Ising model on the stacked triangular lattice, with J₁, J₂, W₁, W₂ and h

The infinite stacked triangular lattice consists of the integer points (x, y, z), with metric R² = x² + xy + y² + 2z². Each site has a spin σ = ±1, and H = Σ J σᵢσⱼ + Σ W σᵢσⱼσₖ − Σ h σᵢ, counting each pair once, with couplings labelled by symmetry class. W₁ acts on every image of the equilateral triangle (0,0,0), (1,0,0), (0,1,0) (2 per site). W₂ acts on every image of the triangle (0,0,0), (1,0,0), (1,1,0) (6 per site).

class | R² | example | pairs per site
1 | 1 | (0,0,0) to (1,0,0) | 3
2 | 2 | (0,0,0) to (0,0,1) | 1

Bound the ground-state energy per site, E₀, for (J₁, J₂, W₁, W₂, h) = (3, −1, 1, 1, 9), (3, 1, 1, 1, 2) and (5, 3, −1, 1, 10).

With spatial averages M = ⟨σ⟩, C = ⟨σᵢσⱼ⟩ and T = ⟨σᵢσⱼσₖ⟩, the energy per site is E = 3J₁C₁ + J₂C₂ + 2W₁T₁ + 6W₂T₂ − hM. An inequality that holds in every state of a small cluster can be averaged over all the cluster's symmetry images. That makes it a linear constraint on these moments in any configuration, periodic or not. Below, a, b, c, … are the values on a cluster's sites, in order, and brackets give the classes of their pairs. Each step adds a constraint that the last optimum violates, and minimizes E again. The steps were picked from a wider search, with the final certificate known.

For (3, −1, 1, 1, 9), E = −9M + 9C₁ − C₂ + 2T₁ + 6T₂. Term by term, E ≥ −27 at the moments (M, C₁, C₂, T₁, T₂) = (1, −1, 1, −1, −1).
On the pair a (0,0,0), b (1,0,0) [in class 1], L₁ = ⟨(1−a)(1−b)⟩ = 1 − 2M + C₁ ≥ 0. It was −2 at the last optimum; now linear programming gives E ≥ −18 at (0, −1, 1, −1, −1).
On the equilateral triangle a (0,0,0), b (1,0,0), c (0,1,0) [all pairs in class 1], ⟨(a+b+c)²⟩ = 3 + 6C₁ ≥ 1, as the sum is odd, so L₂ = 1 + 3C₁ ≥ 0. It was −2; now E ≥ −15 at (1/3, −1/3, 1, −1, −1).
On the rhombus a (0,0,0), b (1,0,0), c (0,1,0), d (1,1,0), add these lines, whose means follow the arrows:
  a + d → 2M
  2bc + ab + ac + bd + cd → 6C₁
  abc + bcd → 2T₁
  2(abd + acd) → 4T₂
Over 2⁴ states the least sum is −2, so L₃ = 1 + M + 3C₁ + T₁ + 2T₂ ≥ 0. It was −8/3; now E ≥ −81/7 at (5/7, 3/7, 1, −1, −1).
On (0,0,0), (1,0,0), (1,1,0), add:
  −(a + c) → −2M
  −(ab + bc) → −2C₁
  2abc → 2T₂
Over 2³ states the least sum is −2, so L₄ = 1 − M − C₁ + T₂ ≥ 0. It was −8/7; now E ≥ −125/13 at (5/13, −3/13, 1, 1, −11/13).
On (0,0,0), (1,0,0), (0,1,0) [all pairs in class 1; abc in T₁], L₅ = ⟨(1−a)(1−b)(1−c)⟩ = 1 − 3M + 3C₁ − T₁ ≥ 0. It was −24/13; now E ≥ −19/2 at (1/2, 0, 1, −1/2, −1/2).
The certificate is E + 19/2 = (9/2)L₁ + (33/16)L₃ + (15/8)L₄ + (1/16)L₅ + (1 − C₂), in which no term is negative. From above, a search of periodic cells suggests σ = −1 only at (0,0,0), with periods (0,0,1), (2,0,0), (0,2,0) (4-site cell). Per cell 6 of 12 and 0 of 4 pairs are antiparallel, which matches the optimum, so E₀ = −19/2.
Relative to the ordering energy (a uniformly random configuration’s energy minus this one’s), 19/2, the gap went 184%, 89%, 58%, 22%, 1.2%, 0, and dropping one constraint reopens it to 16% (L₁), 58% (L₃), 22% (L₄) or 1.2% (L₅). For general couplings the multipliers are (6W₁ − 6W₂ + h)/2 on L₁, (6J₁ + 6W₁ + 18W₂ − h)/16 on L₃, (30W₂ + h − 6J₁ − 6W₁)/8 on L₄, (6J₁ − 26W₁ + 18W₂ − h)/16 on L₅ and −J₂ on (1 − C₂). Varying h alone, the proof holds for 0 ≤ h ≤ 10.

For (3, 1, 1, 1, 2), E = −2M + 9C₁ + C₂ + 2T₁ + 6T₂. With L₁ to L₅, E ≥ −6 at (1/2, 0, −1, −1/2, −1/2).
On (0,0,0), (0,0,1) [in class 2], L₆ = ⟨(1−a)(1−b)⟩ = 1 − 2M + C₂ ≥ 0. It was −1; now E ≥ −5 at (1/2, 0, 0, −1/2, −1/2).
The certificate is E + 5 = (21/8)L₃ + (3/4)L₄ + (5/8)L₅ + L₆. Take σ = −1 only at (0,0,0), with periods (1,0,1), (1,0,−1), (0,2,0) (4-site cell). Per cell 6 of 12 and 2 of 4 pairs are antiparallel, which matches the optimum, so E₀ = −5.
Relative to the ordering energy, 5, the gap went 20%, 0, and dropping one constraint reopens it to 140% (L₃), 12% (L₄), 23% (L₅) or 20% (L₆). The simpler choice of σ = −1 only where x − y − z ≡ 0 mod 3 (3-site cell) has moments (1/3, −1/3, −1/3, −1, 1/3), so the certificate's nonzero term is L₄ = 4/3, and it lies (3/4)·(4/3) = 1 above the lower bound.

For (5, 3, −1, 1, 10), E = −10M + 15C₁ + 3C₂ − 2T₁ + 6T₂. With L₁ to L₆, E ≥ −11 at (0, 0, −1, 1, −1).
On the sites of L₃, add:
  −(a + d) → −2M
  2bc − (ab + ac + bd + cd) → −2C₁
  −(abc + bcd) → −2T₁
  2(abd + acd) → 4T₂
Over 2⁴ states the least sum is −2, so L₇ = 1 − M − C₁ − T₁ + 2T₂ ≥ 0. It was −2; now E ≥ −46/5 at (0, −1/5, −1, 2/5, −2/5).
On a (1,0,0), b (2,0,0), c (0,1,0), d (1,1,0), e (2,1,0), f (0,2,0), g (1,2,0), k (1,0,1), l (2,0,1), m (0,1,1), o (1,1,1), p (2,1,1), r (0,2,1), s (1,2,1), add:
  a + b + c + e + f + g + k + l + m + p + r + s − 12(d + o) → −12M
  2(ad + bd + cd + de + df + dg + ko + lo + mo + op + or + os) + ab + ac + be + cf + eg + fg + kl + km + lp + mr + ps + rs → 36C₁
  12do + 6(ak + bl + cm + ep + fr + gs) → 48C₂
  −(abd + acd + bde + cdf + deg + dfg + klo + kmo + lop + mor + ops + ors) → −12T₁
  3(abc + abe + acf + ade + adf + bcd + bdg + beg + cdg + cfg + def + efg + klm + klp + kmr + kop + kor + lmo + los + lps + mos + mrs + opr + prs) → 72T₂
Over 2¹⁴ states the least sum is −60, so L₈ = 5 − M + 3C₁ + 4C₂ − T₁ + 6T₂ ≥ 0. It was −12/5; now E ≥ −8 at (3/11, −1/11, −5/11, −1/11, −5/11).
The certificate is E + 8 = (3/2)L₃ + 3L₅ + L₆ + (1/2)L₈. Take σ = −1 only where y + z ≡ 0 mod 2 (2-site cell). Per cell 4 of 6 and 2 of 2 pairs are antiparallel, and the moments are (0, −1/3, −1, 0, 0), so E₀ = −8.
Relative to the ordering energy, 8, the gap went 38%, 15%, 0, and dropping one constraint reopens it to 42% (L₃), 50% (L₅), 11% (L₆) or 15% (L₈). The simpler choice of σ = +1 everywhere has moments (1, 1, 1, 1, 1), so the certificate's nonzero terms are L₃ = 8 and L₈ = 16, and it lies (3/2)·8 + (1/2)·16 = 20 above the lower bound.

The searches whose results were kept took 2 s.